6 repelling beads joined by 8 springs

Classical beads a to f move in a plane. Each of the springs ab, ae, af, bc, bf, cd, cf, de has the energy r²/2, and each of the 15 pairs of beads adds −ln r, r being their distance. Springs can cross. Enclose the lowest energy E₀.

Bounds are rounded outwards (lower ones down, upper ones up), the best c down, and energies in other dimensions up. Unless stated otherwise, gaps come from the printed bounds, and shares of the gap are rounded so that they add up.

For any w > 0, −ln r ≥ m(w) − wr²/2 with m = (1 + ln w)/2, and equality at w = 1/r². Giving each pair a weight w leaves Σ m(w) plus a quadratic form in the positions, with the matrix Ω = L − L(w), where L is the springs' graph Laplacian and L(w) that of the weights. So Ω ⪰ 0 proves E₀ ≥ Σ m(w).

Equal weights. The degrees are 3, 3, 3, 2, 2, 3, and det(λ − L) = λ(λ − 2)(λ − 4)²(λ² − 6λ + 6). Its lowest nonzero root, 1.2679, must cover the eigenvalue 6w of L(w), so w = 0.2113 (rounded down) and E₀ ≥ −4.16.

Paths. There are 8, 7 pairs at graph distances D = 1, 2. Try w = c/D². By Cauchy–Schwarz a pair's r² is at most D times the sum of r² along a shortest path, so it loads each spring there by c/D, shared equally among such paths. The loads, divided by c, are
ae cd: 1 + 3/2 = 2.5
de: 1 + 2/2 = 2
ab af bc cf: 1 + (3/2)/2 = 1.75
bf: 1
Loads up to 1 keep Ω ⪰ 0, so c ≈ 0.4000. The unrounded c gives m ≈ 0.0419, −0.6513 and E₀ ≥ −4.23. Testing Ω directly allows c = 0.5173, for −2.30.

Free weights. E is convex in the Gram matrix of the beads, so its minimum in 5 dimensions is easy to find, and its unrounded distances give the best w, here rounded down.
pairs | D | r | w | m | r in 2D
ab af bc cf | 1 | 1.312 | 0.58 | 0.2276 | 1.08–1.56
ae cd | 1 | 1.654 | 0.365 | −0.0039 | 1.65
bf | 1 | 0.886 | 1.27 | 0.6195 | 0.76
de | 1 | 1.363 | 0.538 | 0.1901 | 1.34
ac | 2 | 1.768 | 0.319 | −0.0713 | 1.69
ad ce | 2 | 2.269 | 0.194 | −0.3199 | 2.23
bd be df ef | 2 | 2.632 | 0.144 | −0.4690 | 2.63–2.81
Ω has the diagonal 0.962, 0.282, 0.962, 0.615, 0.615, 0.282, and exact elimination finds only the positive pivots 0.962, 0.1, 0.06, 0.005, 0.002. So E₀ ≥ −0.88. Weights of 14 digits (<0.01 s) give −0.87, and with the best of 150 descents in 2D,
−0.87 ≤ E₀ ≤ −0.68.

Relative to the spring energy, which the virial theorem fixes at 7.5, the gap is 46% with equal weights, 47% with paths, 22% with the best c and 2.5% with free weights. The relaxed optimum spans 3 dimensions (numerically), with Σx² = 6.47, 2.49, 0.392 along its principal axes. The trial has Σx² = 6.97, 2.60. Of the gap, from unrounded values, 3.9% is the quadratic form Ω, and the tangents lose 96.1%, led by the rows of ab (76.6%), bf (12.6%) and bd (5.2%). The best energies found in 1D (1.24) and in 3D (−0.86) obey the same bound.